The scattering length of the potential e^(−2r) (1 − e^(−r))² in the s wave, bounded by its Born series

In the continuum in three dimensions, H = −∇² + g v(r) (ħ = 1, mass ½), with v(r) = e^(−2r) (1 − e^(−r))². At zero energy and ℓ = 0 the radial function R approaches 1 − a/r. How tightly do N Born terms confine a at g = −8.7 and g = 20, and what changes with v multiplied by e^(−r)?

Bounds are rounded outwards (lower ones down, upper ones up), as is the limit on the eigenvalues x, but coefficients in formulas go to the nearest. Percentages, except shares of μ, come from the printed numbers.

Expand r R = Σ(−g)ⁿfₙ from the free solution f₀ = r. Later orders are bounded and solve −fₙ₊₁″ = v fₙ with fₙ₊₁(0) = 0. Then a = m₀g − m₁g² + m₂g³ − …, with mₙ = fₙ₊₁(∞).

v f₀ = r e^(−2r) − 2r e^(−3r) + r e^(−4r)
f₁ = 115/864 − (1/4 + r/4)e^(−2r) + (4/27 + 2r/9)e^(−3r) − (1/32 + r/16)e^(−4r)
m₀ = 115/864 ≈ 0.1331019
m₁ ≈ 0.008599563, m₂ ≈ 0.0005872941, m₃ ≈ 0.00004035048, m₄ ≈ 2.774490×10⁻⁶, m₅ ≈ 1.907940×10⁻⁷

These are moments of a positive measure μ on the eigenvalues x of the Birman–Schwinger kernel K = √v (−∇²)⁻¹ √v, and a = ∫ g dμ/(1 + gx). Here Tr K = 13/144 ≈ 0.090278, which exceeds each x, so 0 < x < 1/11. For g > −11, Jensen's inequality for dμ shows that (115g/864)/(1 + 0.0646089g) is below a for repulsion and above it for attraction. For x dμ it gives a ≤ 115g/864 − 0.00859956g²/(1 + 0.0682935g). For (1 − 11x)dμ, whose mean is (m₁ − 11m₂)/(m₀ − 11m₁) ≈ 0.0555573, it gives a ≥ 0.0990221g/(1 + 0.0555573g) + 0.0340798g/(1 + g/11). With m₀m₂ − m₁² ≈ 4.2175×10⁻⁶, m₀m₃ − m₁m₂ ≈ 3.2025×10⁻⁷ and m₁m₃ − m₂² ≈ 2.0820×10⁻⁹, the two-point Gauss rule sharpens the first formula to (115g/864 + 0.00150744g²)/(1 + 0.0759344g + 0.000493670g²). Decimals are shown rounded, while these formulas, the Born sums and the bounds use unrounded ones. The tables use such rules for N moments, fixing nodes at the ends of the range as needed (Radau, Lobatto), and gaps are relative to a as found by direct integration.

At g = −8.7 the sector has no bound state, since 8.7 < 11:
N | Born sum | lower | upper | gap
1 | −1.158 | −5.54 | −1.15 | 158%
2 | −1.809 | −4.28 | −2.64 | 59%
3 | −2.196 | −3.09 | −2.7617 | 12%
4 | −2.427 | −2.802 | −2.77086 | 1.1%
5 | −2.565 | −2.77159 | −2.7710215 | 0.021%
6 | −2.648 | −2.771039 | −2.771025265 | 0.00050%
Direct integration (uncertified) gives −2.771025300, so the four-term sum misses by 12% and the Gauss rule by 0.0060%.

At g = 20 the series diverges, its radius being below m₀/m₁ ≈ 15.48:
N | Born sum | lower | upper | gap
1 | 2.662 | 0.94 | 2.67 | 144%
2 | −0.7778 | 1.161 | 1.45 | 24%
3 | 3.921 | 1.179 | 1.2082 | 2.4%
4 | −2.536 | 1.20207 | 1.2057 | 0.30%
5 | 6.343 | 1.20213 | 1.2022533 | 0.010%
6 | −5.868 | 1.20224424 | 1.2022499 | 0.00047%
Direct integration (uncertified) gives 1.20224441, so the upper bound has 95% of the slack at N = 4.

With v multiplied by e^(−r):
v f₀ = r e^(−3r) − 2r e^(−4r) + r e^(−5r)
f₁ = 1489/54000 − (2/27 + r/9)e^(−3r) + (1/16 + r/8)e^(−4r) − (2/125 + r/25)e^(−5r)
m₀ = 1489/54000 ≈ 0.02757407
m₁ ≈ 0.0005188394, m₂ ≈ 0.00001029433, m₃ ≈ 2.054157×10⁻⁷
Now Tr K = 47/1800 ≈ 0.026111, so 0 < x < 1/38. For g > −38, 0.0205337g/(1 + 0.0162448g) + 0.00704037g/(1 + g/38) ≤ a ≤ 1489g/54000 − 0.000518839g²/(1 + 0.0198411g). At g = −8.7 that is −0.28749 ≤ a ≤ −0.2873585, around the integrated −0.287368508, a gap of 0.046% instead of 12%. The Gauss rule (1489g/54000 + 0.0000886771g²)/(1 + 0.0220322g + 0.0000412279g²) gives a ≤ −0.287368462. Numerically, the largest x is 1/50.07 instead of 1/14.54, and its share of μ 94% instead of 93%.